Partition function of an Ising antiferromagnet on the Möbius–Kantor graph

Spins σ = ±1 on sites a to p have H = −ΣJσσ′ over 24 bonds.
J = −1: ab, af, ap, bc, bm, cd, ch, de, do, ef, ej, fg, gh, gl, hi, ij, in, jk, kl, kp, lm, mn, no, op
Bound ln Z at kT = 2.

Bounds are rounded outwards (lower ones down, upper ones up), and the gaps between them come from the printed numbers.

As a trial state, keep only the tree ab, ap, bc, bm, do, ej, fg, gh, gl, in, jk, kl, lm, mn, no. Correlations multiply along it, with t = tanh(1/2) = 0.4621, so the other bonds' J⟨σσ⟩ are: af via bmlg, t⁵; cd via bmno, t⁵; ch via bmlg, t⁵; de via onmlkj, t⁷; ef via jklg, t⁵; hi via glmn, t⁵; ij via nmlk, t⁵; kp via lmba, t⁵; op via nmba, t⁵. Gibbs–Bogoliubov adds (8t⁵ + t⁷)/T to 16 ln 2 + 15 ln cosh(1/2), so ln Z ≥ 12.978. Retuning the tree's correlations gives 13.111, with lm moving most, to −0.90.

If a random tree contains each bond with probability ρ, then H is the mean of tree models with couplings J/ρ, and convexity bounds ln Z from above. With the two trees
ab, af, bc, bm, de, do, ef, ej, fg, gl, hi, in, kl, no, op
ap, bc, cd, ch, ef, ej, gh, gl, ij, jk, kl, kp, lm, mn, no
equally likely, ln Z ≤ 16 ln 2 + 9 ln cosh(1) + 6 ln cosh(1/2) ≤ 15.716. Over all 248,832 spanning trees, ρ is the effective resistance: 5/8 on every bond. That gives 15.452.

Any n sites can hold Σρ ≤ n − 1, and within that limit the best ρ evens out |J|/ρ. The densest part is the whole graph, with Σ|J| = 24 for 15 tree bonds. So ln Z ≤ 16 ln 2 + 15 ln cosh(4/5) ≤ 15.452, whatever the signs.

Splitting Z by the relative signs of some spins merges them into one, which feels the sum of their fields. Each line bounds one branch's ln Z with its own best ρ, after any constant ΣJσσ′/T among the merged spins.
a = c: field −2b − d − f − h − p; 15 ln 2 + ln cosh(1) + 13 ln cosh(11/13) ≤ 15.0168
a = −c: field d − f + h − p; 15 ln 2 + 13 ln cosh(21/26) + ln cosh(1/2) ≤ 14.3638
a = c = e: field −2b − 2d − 2f − h − j − p; 14 ln 2 + 3 ln cosh(1) + 10 ln cosh(9/10) ≤ 14.604
a = c = −e: field −2b − h + j − p; 14 ln 2 + ln cosh(1) + 10 ln cosh(4/5) + 2 ln cosh(1/2) ≤ 13.286
a = −c = e: field −2f + h − j − p; 14 ln 2 + ln cosh(1) + 10 ln cosh(4/5) + 2 ln cosh(1/2) ≤ 13.286
a = −c = −e: field 2d + h + j − p; 14 ln 2 + ln cosh(1) + 10 ln cosh(4/5) + 2 ln cosh(1/2) ≤ 13.286
a = c = e = i: field −2b − 2d − 2f − 2h − 2j − n − p; 13 ln 2 + 12 ln cosh(1) ≤ 14.2163
a = c = e = −i: field −2b − 2d − 2f + n − p; 13 ln 2 + 3 ln cosh(1) + 4 ln cosh(7/8) + 3 ln cosh(5/6) + 2 ln cosh(1/2) ≤ 12.8604
a = c = −e = i: field −2b − 2h − n − p; 13 ln 2 + 2 ln cosh(1) + 7 ln cosh(11/14) + 3 ln cosh(1/2) ≤ 12.2081
a = c = −e = −i: field −2b + 2j + n − p; 13 ln 2 + 2 ln cosh(1) + 6 ln cosh(5/6) + 4 ln cosh(1/2) ≤ 12.2381
a = −c = e = i: field −2f − 2j − n − p; 13 ln 2 + 2 ln cosh(1) + 7 ln cosh(11/14) + 3 ln cosh(1/2) ≤ 12.2081
a = −c = e = −i: field −2f + 2h + n − p; 13 ln 2 + 3 ln cosh(1) + 6 ln cosh(3/4) + 3 ln cosh(1/2) ≤ 12.2222
a = −c = −e = i: field 2d − n − p; 13 ln 2 + ln cosh(1) + 3 ln cosh(5/6) + 3 ln cosh(2/3) + 5 ln cosh(1/2) ≤ 11.6073
a = −c = −e = −i: field 2d + 2h + 2j + n − p; 13 ln 2 + 3 ln cosh(1) + 4 ln cosh(7/8) + 3 ln cosh(5/6) + 2 ln cosh(1/2) ≤ 12.8604
The table sums Z over these branches and those of further splits, giving each its own retuned tree for the lower bound. The spins are picked greedily for the upper bound, in an untimed search. Gaps are relative to ln Z − 16 ln 2, which by enumeration is 3.189.
spins merged | ln Z ≥ | ln Z ≤ | gap | time
ac | 13.722 | 15.436 | 54% | 0.1 s
ace | 13.846 | 15.194 | 42% | 0.2 s
acei | 13.998 | 14.974 | 31% | 0.4 s
aceio | 14.115 | 14.662 | 17% | 0.7 s
aceiog | 14.170 | 14.638 | 15% | 1 s
aceiogk | 14.240 | 14.420 | 5.6% | 1 s
aceiogkm | 14.278 | 14.279 | 0.031% | 0.5 s

Of 24 rings of 6 bonds, none is frustrated. Enumeration gives the levels −24 (×2), −18 (×32), −16 (×48), −14 (×96), … and ln Z = 14.279. Bethe's choice ρ = 1 gives 13.973, which the bounds already show to be too low. At other temperatures, without branching, ln Z is bounded as follows.
T | tree ≥ | exact | reweighted ≤
8 | 11.20 | 11.28 | 11.39
4 | 11.55 | 11.84 | 12.26
1 | 24.71 | 24.74 | 25.30
1/2 | 48.69 | 48.69 | 48.72